Superlattice of three kinds of layer, with ε₁, ε₂, ε₃, ε₄, ε₅, ε₆, ε₇, ε₈ and ε₉

An infinite stack has layers of kinds A, B and C. A bracket is 1 if the layers that end at i match it, forwards or backwards, and 0 otherwise, where a dot matches any layer. The energy is the sum over i of w = ε₁[B] + ε₂[C] + ε₃[AB] + ε₄[AC] + ε₅[BC] + ε₆[ABA] + ε₇[ACB] + ε₈[B.C] + ε₉[BAC]. Bound the least energy per layer, E₀, over all sequences, for (ε₁, ε₂, ε₃, ε₄, ε₅, ε₆, ε₇, ε₈, ε₉) = (2, −6, −1, −2, 3, 6, 3, −6, −5), (1, 2, 1, −1, −1, 2, −2, 2, −1) and (−4, 5, −5, 2, −3, 4, 3, 2, −2).

A sequence is a walk v → v′ on 9 states, the last two symbols, and w(x) is the cost of appending x. For any function u, u(v′) − u(v) telescopes, so E₀ ≥ min [w + u(v′) − u(v)] over all steps. Any cycle's mean cost is an upper bound, and the best u reaches the minimum mean cycle.

For (2, −6, −1, −2, 3, 6, 3, −6, −5), no step is cheaper than appending C to BA, so E₀ ≥ −6 − 2 − 6 − 5 = −19. Howard's policy iteration chooses one step p from each state, at first the cheapest. It keeps the best cycle, reroutes the states that miss it, and solves u(v) = w − (cycle mean) + u(v′) along p. The next round takes the steps of least w + u(v′). The table gives each round's p, after rerouting, and its u.

v | w(A) | w(B) | w(C) | p₁ | u₁ | p₂ | u₂ | p₃ | u₃
AA | 0 | 1 | −8 | C | −2 | C | 1/4 | C | 4/7
AB | 5 | 2 | −3 | C | −3 | C | 0 | C | 0
AC | −2 | 8 | −6 | C | 0 | A | 3/2 | A | 12/7
BA | 0 | 1 | −19 | C | −13 | C | −43/4 | C | −73/7
BB | −1 | 2 | −9 | C | −9 | C | −6 | C | −6
BC | 1 | 5 | −12 | C | −6 | C | −15/4 | C | −27/7
CA | 0 | −10 | −8 | B | −7 | B | −13/4 | B | −22/7
CB | −1 | −4 | −3 | B | −7 | A | −5 | A | −32/7
CC | −2 | −1 | −6 | C | 0 | A | 3/2 | B | 9/7

Gaps are relative to the full range of the energy per layer, from the minimum to the maximum mean cycle, 69/7.
Round 1: repeating (C) gives E₀ ≤ −6. A worst step, AC → CA, gives E₀ ≥ −2 − 7 = −9, a gap of 30%.
Round 2: repeating (CCAB) gives E₀ ≤ −27/4. The worst step, CC → CB, gives E₀ ≥ −1 − 5 − 3/2 = −15/2, a gap of 7.6%.
Round 3: repeating (CCBACAB) gives E₀ ≤ −48/7. Take u = u₃. Then no excess Δ = w + u(v′) − u(v) + 48/7 is negative:

v | u | Δ(A) | Δ(B) | Δ(C)
AA | 4/7 | 48/7 | 51/7 | 0
AB | 0 | 10/7 | 20/7 | 0
AC | 12/7 | 0 | 60/7 | 3/7
BA | −73/7 | 125/7 | 128/7 | 0
BB | −6 | 10/7 | 62/7 | 0
BC | −27/7 | 60/7 | 78/7 | 0
CA | −22/7 | 74/7 | 0 | 26/7
CB | −32/7 | 0 | 10/7 | 32/7
CC | 9/7 | 3/7 | 0 | 6/7

Δ vanishes along AC → CA → AB → BC → CC → CB → BA → AC, which repeats (ABCCBAC), so E₀ = (2ε₁ + 3ε₂ + 2ε₃ + 2ε₄ + 2ε₅ + 4ε₈ + 2ε₉)/7 = −48/7. No other cycle ties. A cheapest fault, …(ABCCBAC) CBAC (ABCCBAC)…, pays 3/7 on AC → CC. Now vary ε₂ alone. As E₀ is concave, certificates at the crossings and limits (not shown) prove the whole table.

a ground state | E₀ | range
(C) | ε₂ | ε₂ ≤ −15/2
(ABCCBAC) | (3ε₂ − 30)/7 | −15/2 ≤ ε₂ ≤ −4
(ABAC) | (ε₂ − 20)/4 | −4 ≤ ε₂ ≤ 4
(ABBAC) | (ε₂ − 24)/5 | 4 ≤ ε₂ ≤ 24
(A) | 0 | ε₂ ≥ 24

For (1, 2, 1, −1, −1, 2, −2, 2, −1), no step is cheaper than appending A to BC, so E₀ ≥ −1 − 2 = −3.

v | w(A) | w(B) | w(C) | p₁ | u₁ | p₂ | u₂ | p₃ | u₃ | p₄ | u₄
AA | 0 | 2 | 1 | A | 0 | A | 0 | C | 7/4 | C | 7/4
AB | 3 | 1 | 1 | B | 2 | C | −2 | C | 5/4 | C | 5/4
AC | −1 | −2 | 2 | B | −1 | B | −4 | B | 0 | B | 0
BA | 0 | 2 | 2 | A | 0 | A | 0 | C | 11/4 | A | 5/2
BB | 1 | 1 | 3 | A | 1 | C | 0 | C | 13/4 | C | 13/4
BC | −3 | 0 | 4 | A | −3 | A | −3 | A | −1/2 | A | −1/2
CA | 0 | 3 | 1 | A | 0 | A | 0 | C | 7/4 | C | 7/4
CB | 1 | 3 | 1 | A | 1 | C | −2 | C | 5/4 | C | 5/4
CC | −1 | 2 | 2 | A | −1 | A | −1 | A | 3/2 | A | 3/2

Gaps are relative to the full range, 15/4.
Round 1: repeating (A) gives E₀ ≤ 0. The worst step, AB → BC, gives E₀ ≥ 1 − 3 − 2 = −4, a gap of 107%.
Round 2: repeating (A) gives E₀ ≤ 0. A worst step, AA → AC, gives E₀ ≥ 1 − 4 = −3, a gap of 80%.
Round 3: repeating (BCAC) gives E₀ ≤ −3/4. The worst step, BA → AA, gives E₀ ≥ 7/4 − 11/4 = −1, a gap of 6.7%.
Round 4: repeating (BCAC) gives E₀ ≤ −3/4. Take u = u₄. Then no excess Δ = w + u(v′) − u(v) + 3/4 is negative:

v | u | Δ(A) | Δ(B) | Δ(C)
AA | 7/4 | 3/4 | 9/4 | 0
AB | 5/4 | 5 | 15/4 | 0
AC | 0 | 3/2 | 0 | 17/4
BA | 5/2 | 0 | 3/2 | 1/4
BB | 13/4 | 1 | 7/4 | 0
BC | −1/2 | 0 | 5/2 | 27/4
CA | 7/4 | 3/4 | 13/4 | 0
CB | 5/4 | 3 | 23/4 | 0
CC | 3/2 | 0 | 5/2 | 11/4

Δ vanishes along BC → CA → AC → CB → BC, which repeats (ACBC), so E₀ = (ε₁ + 2ε₂ + 2ε₄ + 2ε₅ + 2ε₇)/4 = −3/4. No other cycle ties. A cheapest fault, …(ACBC) AACBC (ACBC)…, pays 3/4 on CA → AA. Now vary ε₄ alone.

a ground state | E₀ | range
(AC) | 1 + ε₄ | ε₄ ≤ −5/2
(ACBC) | (2ε₄ − 1)/4 | −5/2 ≤ ε₄ ≤ 1/2
(A) | 0 | ε₄ ≥ 1/2

For (−4, 5, −5, 2, −3, 4, 3, 2, −2), no step is cheaper than appending B to AA, so E₀ ≥ −4 − 5 = −9.

v | w(A) | w(B) | w(C) | p₁ | u₁
AA | 0 | −9 | 7 | B | −3
AB | −1 | −4 | 2 | B | 0
AC | 2 | −4 | 5 | B | 0
BA | 0 | −9 | 7 | B | −3
BB | −5 | −4 | 4 | A | −2
BC | 5 | −7 | 7 | B | −3
CA | 0 | −9 | 7 | B | −3
CB | −5 | −2 | 2 | A | −2
CC | 2 | −5 | 5 | B | −1

Round 1: repeating (BAB) gives E₀ ≤ −6. Take u = u₁. Then no excess Δ = w + u(v′) − u(v) + 6 is negative:

v | u | Δ(A) | Δ(B) | Δ(C)
AA | −3 | 6 | 0 | 16
AB | 0 | 2 | 0 | 5
AC | 0 | 5 | 0 | 10
BA | −3 | 6 | 0 | 16
BB | −2 | 0 | 2 | 9
BC | −3 | 11 | 0 | 15
CA | −3 | 6 | 0 | 16
CB | −2 | 0 | 4 | 7
CC | −1 | 6 | 0 | 11

Δ vanishes along BB → BA → AB → BB, which repeats (ABB), so E₀ = (2ε₁ + 2ε₃)/3 = −6. No other cycle ties. A cheapest fault, …(ABB) B (ABB)…, pays 2 on BB → BB. Now vary ε₂ alone.

a ground state | E₀ | range
(C) | ε₂ | ε₂ ≤ −10
(BC) | (ε₂ − 10)/2 | −10 ≤ ε₂ ≤ −4
(ABCB) | (ε₂ − 24)/4 | −4 ≤ ε₂ ≤ 0
(ABB) | −6 | ε₂ ≥ 0